Choosing N-representability conditions beyond P, Q and G: 8 electrons in 7 orbitals of the cation C[SiH]=[OH+] with its C–Si–O–H8 dihedral at 88°

The cation CH₅OSi⁺ (SMILES C[SiH]=[OH+]), turned about its Si–O bond so that the dihedral C–Si–O–H8 is 88° (from 0°). Bond lengths in Å: C–Si 1.87; Si–O 1.57. We keep 8 electrons in 7 localized RHF/cc-pVDZ orbitals, and freeze the other 24. Filled in the mean field: 1 = σ(Si–O), 2 = σ(C–Si), 3 = sp(O), 4 = p(O). Empty: 5 = p(Si), 6 = σ*(Si–O), 7 = σ*(C–Si).

H = Σ h_pq E_pq + ½ Σ (pq|rs)(E_pq E_rs − δ_qr E_ps), where E_pq = a_p†a_q + b_p†b_q, and a and b annihilate up and down electrons. Our bounds are for this finite model, defined by these rounded integrals, with h_pq = h_qp, (pq|rs) = (qp|rs) = (rs|pq) and all others zero. Repulsion integrals under 12 were replaced by their mean field. All energies are in millihartree.
h11 = −5148, h22 = −2912, h33 = −4521, h44 = −4463, h55 = −2689, h66 = −2998, h77 = −2334, h12 = −62, h13 = −266, h14 = −25, h15 = −18, h16 = 620, h17 = −128, h23 = 5, h24 = −59, h26 = −173, h27 = 186, h35 = 442, h36 = 51, h37 = 45, h45 = 12, h47 = −273, h56 = 5, h57 = 5, h67 = 270
(11|11) = 852, (11|22) = 271, (11|33) = 629, (11|44) = 674, (11|55) = 355, (11|66) = 512, (11|77) = 306, (22|22) = 596, (22|33) = 222, (22|44) = 228, (22|55) = 330, (22|66) = 316, (22|77) = 499, (33|33) = 767, (33|44) = 654, (33|55) = 321, (33|66) = 412, (33|77) = 257, (44|44) = 728, (44|55) = 308, (44|66) = 426, (44|77) = 267, (55|55) = 370, (55|66) = 341, (55|77) = 320, (66|66) = 407, (66|77) = 319, (77|77) = 468
(13|13) = 64, (14|14) = 89, (16|16) = 101, (25|25) = 22, (26|26) = 18, (27|27) = 110, (34|34) = 52, (35|35) = 46, (36|36) = 20, (46|46) = 19, (47|47) = 20, (56|56) = 25, (57|57) = 26, (67|67) = 28
(11|16) = −158, (11|17) = 40, (11|24) = 15, (11|26) = 35, (11|27) = −50, (11|35) = −76, (11|36) = −13, (11|47) = 54, (11|67) = −52, (22|14) = 15, (22|16) = 28, (22|17) = −21, (22|24) = −14, (22|27) = 55, (22|35) = 22, (22|36) = −12, (22|47) = −25, (33|13) = 60, (33|16) = −128, (33|17) = 30, (33|26) = 25, (33|27) = −35, (33|35) = −132, (33|37) = −17, (33|47) = 69, (33|56) = 15, (33|67) = −37, (44|13) = 24, (44|16) = −140, (44|17) = 34, (44|24) = 12, (44|26) = 27, (44|27) = −35, (44|35) = −101, (44|37) = −14, (44|45) = −12, (44|47) = 78, (44|67) = −39, (55|27) = −45, (66|16) = −46, (66|17) = 12, (66|27) = −45, (66|35) = −21, (66|36) = −13, (66|47) = 16, (66|67) = −19, (77|14) = 12, (77|16) = 15, (77|17) = −15, (77|27) = 59, (77|35) = 12, (77|47) = −18
(13|35) = −18, (13|56) = 24, (14|34) = 32, (14|46) = −20, (14|67) = −20, (16|17) = −21, (16|35) = 47, (16|47) = −32, (25|57) = −22, (26|67) = −19, (35|47) = −22

How cheaply can we bound the energy E of the lowest singlet to within 0.15? The variational 2-RDM (two-electron reduced density matrix) lower bound, or bootstrap, is a semidefinite program. Its unknowns are the one- and two-body moments (expectation values), and it minimizes ⟨H⟩ under conditions that the true state meets. The moments that it finds, the minimizer, need not be those of any state. They can be taken real, and averaged over spin rotations. We start with the sum rules ⟨N⟩ = 8, ⟨E_pq N⟩ = 8⟨E_pq⟩ and ⟨S²⟩ = 0, and with ⟨O†O⟩ ≥ 0 for every O that removes two electrons (the P condition), adds two (Q) or moves one (G). At each step we try further conditions, going on to larger ones, up to a limit, if none gains much. We shortlist them by their results, and from that list keep the cheapest that meets the target, or else the cheapest that gains at least nine tenths as much as the best.

For orbital 1, say, α1 = a1†a1, β1 = b1†b1, α1′ = 1 − α1, n1 = E11, m1 = 2 − n1, S1 is its spin, and z1, s1 and d1 project on zero, single and double occupation. A configuration lists the number of electrons in each orbital. The upper bound comes from a trial state, here the lowest singlet eigenvector, at −20867.699. Its main configurations, with their weights rounded down, are 2222000 98.2%, 2022002 0.57%, 1212110 0.29%, 0222020 0.17%, 2202200 0.14%, 2212100 0.14%. Numbers are computed in floating point unless they are called proved. Proved bounds are rounded outwards. Unproved energies and gains can be off by 1 in their last digit, as we round them so that they add up. Working uses the printed numbers, an expectation value given without working uses the unrounded moments, and a 0 may be a small number rounded.

Step 1. P, Q and G give −20870.150, which leaves a gap of 2.451. We show a few of the moments, rounded, in units of 10⁻⁵. We mostly pick ones that differ a lot from the trial state's, or that a test below depends on.
moment | meaning | trial state | minimizer
d7 | σ*(C–Si) doubly occupied | 600 | 638
n7 | electrons in σ*(C–Si) | 1453 | 1357
z2 | σ(C–Si) empty | 621 | 681
m2n5 | holes in σ(C–Si) times electrons in p(Si) | 133 | 1613
n5n7 | electrons in p(Si) times electrons in σ*(C–Si) | 127 | 1309
E53² | a pair from sp(O) to p(Si) | −7671 | −9678
E53E74 | electrons from sp(O) to p(Si) and from p(O) to σ*(C–Si) | 6058 | 7590
Against the trial state, the minimizer changes the terms of H that move no electrons by +3.77. Among the others, it saves most on moving a pair from sp(O) to p(Si) (−0.92), then two electrons from sp(O) and p(O) to p(Si) and σ*(C–Si) (−0.67), then two electrons from σ(Si–O) to σ*(Si–O) and σ*(C–Si) (−0.57).
With K = n5 + n6 + n7 electrons excited, ⟨K(K − 1)⟩/⟨K⟩ would be 1 for double excitations alone. It is 0.98 in the trial state and 2.20 in the minimizer, whose excitations come in larger bunches.

Erdahl's T1 condition is ⟨O†O + OO†⟩ ≥ 0 for any sum O of products of three annihilators. The three-body terms cancel. T2 is like T1, but for products of a creator followed by two annihilators. The negative eigenvalues of the whole T1 matrix, over spin orbitals, add up to −6897 in those units, with most weight on products of the orbitals 257 (11%), 127 (8%), 477 (6%) and 237 (6%). Those of T2 add up to −35351, led by 2†47 (5%), 7†25 (3%), 2†27 (2%) and 3†27 (2%).

To find the numbered tests, we scan thousands of simple inequalities at the minimizer, and pick a few that it breaks, favouring short ones with a large estimated gain. For contrast, we sometimes add one that it meets.

(1) An orbital that is empty or doubly occupied acts as a spin ½ (Anderson's pseudospin), which adding a pair flips. W = ¼[(n5 − 1)(n7 − 1) + (E57² + E75²)] is a product of the pseudospins of p(Si) and σ*(C–Si). It is ¼ or −¾ if neither is singly occupied, and otherwise 0. So W ≤ ¼(1 − s5).
⟨¼(1 − s5) − W⟩ = ⟨¼ n7 + ½ d5 − ¼ n5n7 − ½ E75²⟩ = ¼(1357) + ½(369) − ¼(1309) − ½(265) = 64, so it holds. The trial state gives 307.

(2) The spin of σ*(C–Si) can't pair fully with p(O) and σ*(Si–O) at once. They have spin j ≤ 1, and its product with a spin ½ is at least −(j + 1)/2. So S7·(S4 + S6) ≥ −s7.
⟨s7 + S4·S7 + S6·S7⟩ = 81 + (−110) + (−18) = −47, which is impossible. The trial state gives 64.

(3) The spin of p(O) can couple to σ*(C–Si) only while that holds one electron, and S4·S7 is −¾ in a singlet and ¼ in a triplet. So S4·S7 ≥ −¾ s7.
⟨¾ s7 + S4·S7⟩ = ¾(81) + (−110) ≈ −49, which is impossible. The trial state gives 19.6.

(4) Let T = S2 + S4 + S7, the spin of σ(C–Si), p(O) and σ*(C–Si), and X = s4 − s2 − s7. If just 4 is singly occupied, X = 1 and a spin is left over, so T² ≥ ¾. Otherwise X ≤ 0. So T² ≥ ¾X.
⟨T² − ¾X⟩ = ⟨(3/2) s2 + (3/2) s7 + 2 S2·S4 + 2 S2·S7 + 2 S4·S7⟩ = (3/2)(16) + (3/2)(81) + 2(−20) + 2(6) + 2(−110) = −102.5, which is impossible. The trial state gives 52.

Braces limit O to some orbitals. Three sets in braces give the orbitals for each of O's three factors. We can ask that a few orbitals have a positive reduced density matrix, with only the electron numbers and spins that the other orbitals can complete. Its higher moments are new unknowns, shared with any other condition on those orbitals.
A condition's cost is its number of Lagrange multipliers: one for an equation or inequality, and r(r + 1)/2 for each spin block with r rows, which makes 3724 for P, Q and G. Its least eigenvalue is that of its matrix at the current minimizer, in the moments' units, with a row for each distinct product of operators. Its gain is the rise in the bound when we add it and solve again. A density matrix has a row for each allowed state. Higher moments are chosen to make the least eigenvalue as large as possible, even where kept conditions share them.
To search for good orbitals for a type of condition, we estimate the gains of many choices, solve with up to three of the most promising, and list the best. Other candidates may just take the orbitals of a numbered test. In all we solve with 16 conditions, and list 10.
condition | cost | least eigenvalue | gain
(1) alone | 1 | – | 0.000
density matrix of {4,7} | 15 | −8.3 | 0.074
T1 on {2,4,7} | 37 | −184 | 0.235
(3) for every choice of orbitals | 42 | – | 0.076
(4) for every choice of orbitals | 105 | – | 0.050
density matrix of {2,4,7} | 105 | −25 | 0.561
(2) for every choice of orbitals | 105 | – | 0.034
density matrices of {2,3,7}, {2,4,7} and {2,5,7} | 315 | −31 | 1.186
T1 on {2}{1,5,6,7}{2,3,4,7} | 444 | −107 | 0.714
T2 on {2,3,5,7}†{2,7}{2,4,7} | 606 | −202 | 0.512
We keep the density matrices of {2,3,7}, {2,4,7} and {2,5,7}, and the gap falls to 1.265.

Step 2. The unit is now 10⁻⁴.
moment | meaning | trial state | minimizer
d7 | σ*(C–Si) doubly occupied | 60 | 63
m1m2 | holes in σ(Si–O) times holes in σ(C–Si) | 1 | 69
m2n6 | holes in σ(C–Si) times electrons in σ*(Si–O) | 5 | 86
E76 | an electron from σ*(Si–O) to σ*(C–Si) | −18 | −20
E61E71 | electrons from σ(Si–O) to σ*(Si–O) and from σ(Si–O) to σ*(C–Si) | 196 | 330
⟨K(K − 1)⟩/⟨K⟩ is 1.53, against 0.98 in the trial state.

The negative eigenvalues of T1 add up to −302, led by 267 (13%), 257 (8%), 126 (6%) and 127 (4%). Those of T2 add up to −1436, led by 1†27 (4%), 6†57 (3%), 7†16 (3%) and 6†16 (3%).

(5) This tests the amplitude for moving an electron from σ*(Si–O) to σ*(C–Si) with the T2 operators u = b7†a4a7 and v = b7†a4a6, writing (u,v) for ⟨u†v + vu†⟩.
(u,u) = ⟨α4α7β7′ + α4′α7′β7⟩ = ⟨½ n7 − d7 + ⅔ S4·S7⟩ = ½(149) − 63 + ⅔(−17) ≈ 0.2
(v,v) = ⟨α4α6β7′ + α4′α6′β7⟩ = ⟨½ n6 − ¼ m4n6 + ¼ m4n7 − ¼ n6n7 + ⅓ S4·S6 + ⅓ S4·S7 + ⅓ S6·S7⟩ = ½(104) − ¼(25) + ¼(36) − ¼(67) + ⅓(0) + ⅓(−17) + ⅓(1) ≈ 33
(u,v) = ⟨a7†a6 − a7†a6α4′ − a7†a6β7⟩ = ⟨½ E76 − ½ E76n7 − ⅙ E76m4 − ⅙ E74E46⟩ = ½(−20) − ½(−7) − ⅙(−4) − ⅙(−5) = −5
For O = 9u + v, (O,O) = 81(0.2) + 33 + 18(−5) ≈ −41, which is impossible. The trial state gives 38.

T2′ extends T2 by letting each of its two squares add its own single annihilators, on any of the same orbitals, to O. Doublet or quartet limits O to that spin.
We solve with 27 conditions, and list 11.
condition | cost | least eigenvalue | gain
(5) with any coefficients | 3 | −0.51 | 0.004
quartet T2 on {1,6,7} | 45 | −4.6 | 0.047
density matrix of {1,2,7} | 105 | −1.4 | 0.145
T2 on {1,6}†{2,7}{1,2,7} | 157 | −4.1 | 0.016
T1 on {2}{1,5,6,7}{2,3,4,7} | 444 | −5.2 | 0.084
T1 on {2,6}{1,2,4,7}{1,4,6,7} | 573 | −11 | 0.151
T2′ on {1,6,7} | 606 | −6.4 | 0.068
T1 on {1,2,4,6,7} | 875 | −11 | 0.177
density matrix of {1,2,6,7} | 902 | −0.49 | 0.343
T2′ on {1,6,7}†{1,4,6}{1,6,7} | 1446 | −7.5 | 0.156
T2 on {1,2,3,4,6,7}†{1,6}{4,7} | 1476 | −4.8 | 0.139
The last addition has cut the gain of T1 on {2}{1,5,6,7}{2,3,4,7} from 0.714 to 0.084. We keep the density matrix of {1,2,6,7}, and the gap falls to 0.922.

Step 3.
moment | meaning | trial state | minimizer
n5 | electrons in p(Si) | 98 | 117
m2n5 | holes in σ(C–Si) times electrons in p(Si) | 13 | 39
m2n6 | holes in σ(C–Si) times electrons in σ*(Si–O) | 5 | 30
E31 | an electron from σ(Si–O) to sp(O) | 27 | 34
E61E71 | electrons from σ(Si–O) to σ*(Si–O) and from σ(Si–O) to σ*(C–Si) | 196 | 266
⟨K(K − 1)⟩/⟨K⟩ is 1.23, against 0.98 in the trial state.

The negative eigenvalues of T1 add up to −130, led by 257 (11%), 127 (10%), 237 (7%) and 247 (6%). Those of T2 add up to −651, led by 6†27 (3%), 5†27 (3%), 2†25 (2%) and 7†17 (2%).

We solve with 19 conditions, and list 11.
condition | cost | least eigenvalue | gain
density matrices of {1,2,3}, {1,3,5}, {1,4,7} and {4,6,7} | 420 | −0.19 | 0.106
T1 on {1,2,3,4,6} | 875 | −1.6 | 0.023
T1 on {1,2,4,6,7} | 875 | −1.9 | 0.019
density matrix of {1,4,6,7} | 902 | −0.09 | 0.173
T2 on {1,4,5,6,7}†{1,6}{4,7} | 1030 | −1.7 | 0.049
T1 on {2,6}{2,4,7}{1,2,3,4,5} | 1271 | −3.1 | 0.078
T1 on {1,2,3,4,6,7} | 2695 | −2.9 | 0.105
T2 on {1,3,5,6}†{3,5,6}{1,2,5,6} | 3906 | −2.0 | 0.064
quartet T2 on {1,2,3,4,7}†{1,3,4,5,6,7}{2,3,4,5,6,7} | 5565 | −2.8 | 0.251
all of T1 | 6958 | −5.4 | 0.365
T2′ on {1,3,4,6,7} | 10455 | −3.8 | 0.145
We keep all of T1, and the gap falls to 0.557.

Step 4.
moment | meaning | trial state | minimizer
n5 | electrons in p(Si) | 98 | 113
m2n5 | holes in σ(C–Si) times electrons in p(Si) | 13 | 32
m2n6 | holes in σ(C–Si) times electrons in σ*(Si–O) | 5 | 24
E31 | an electron from σ(Si–O) to sp(O) | 27 | 31
E53² | a pair from sp(O) to p(Si) | −767 | −823
Against the trial state, the minimizer changes the terms of H that move no electrons by +1.37. Among the others, it saves most on moving a pair from sp(O) to p(Si) (−0.26), then an electron from σ(Si–O) to sp(O) (−0.18), then an electron from sp(O) to p(Si) (−0.17).
⟨K(K − 1)⟩/⟨K⟩ is 1.16, against 0.98 in the trial state.

The whole T1 matrix has hardly any negative part. The negative eigenvalues of T2 add up to −169, led by 7†17 (4%), 7†67 (3%), 2†27 (3%) and 7†57 (3%).

We solve with 5 conditions, and list 3.
condition | cost | least eigenvalue | gain
density matrices of {1,4,6,7} and {2,4,6,7} | 1804 | −0.06 | 0.152
T1 on {1,2,3,4,5,6} | 2695 | 0.17 | 0.000
T2 on {1,3,5,6}†{1,3,5,6}{1,2,5,6,7} | 9346 | −0.98 | 0.046
We keep the density matrices of {1,4,6,7} and {2,4,6,7}, and the gap falls to 0.405.

Step 5.
moment | meaning | trial state | minimizer
n5 | electrons in p(Si) | 98 | 110
m2n5 | holes in σ(C–Si) times electrons in p(Si) | 13 | 29
m2n6 | holes in σ(C–Si) times electrons in σ*(Si–O) | 5 | 18
E53 | an electron from sp(O) to p(Si) | 480 | 493
E53² | a pair from sp(O) to p(Si) | −767 | −814

The whole T1 matrix has hardly any negative part. The negative eigenvalues of T2 add up to −136, led by 6†16 (3%), 2†25 (3%), 2†27 (3%) and 3†35 (3%).

We solve with 8 conditions, and list 5.
condition | cost | least eigenvalue | gain
density matrix of {1,3,5,6} | 902 | −0.03 | 0.052
T1 on {1,2,3,4,5,6} | 2695 | 0.08 | 0.000
T2 on {1,3,5,6}†{1,3,5,6}{1,2,5,6,7} | 9346 | −1.3 | 0.037
quartet T2 | 10878 | −1.4 | 0.088
T2′ on {1,2,3,5,6,7}†{1,2,3,5}{1,2,3,5,6,7} | 24480 | −3.0 | 0.083
We keep quartet T2, and the gap falls to 0.317.

In one more step, the few types of condition that we draw at random give no new candidate, so we stop.

These five additions cost 20857, and fall short of the target. Leaving out each addition in turn would lose 0.005, 0.019, 0.073, 0.079 and 0.088. For comparison, P, Q and G would leave 0.743 with all of T1 at a cost of 6958, or 0.036 with all of T2′ at a cost of 74781.

For the conditions that we kept, the Lagrange multipliers write H as a constant plus terms with nonnegative expectation values (a sum-of-squares certificate, too long to print). Rounding them and the trial state, checking in exact arithmetic and rounding the result outwards proves −20868.017 ≤ E ≤ −20867.699.
Evaluating the certificate in the trial state shows where the remaining gap is, rounded so as to add up: 0.006 in P, 0.047 in Q, 0.088 in G, 0.009 in the density matrices of {2,3,7}, {2,4,7} and {2,5,7}, 0.019 in the density matrix of {1,2,6,7}, 0.047 in all of T1, 0.018 in the density matrices of {1,4,6,7} and {2,4,6,7} and 0.083 in quartet T2.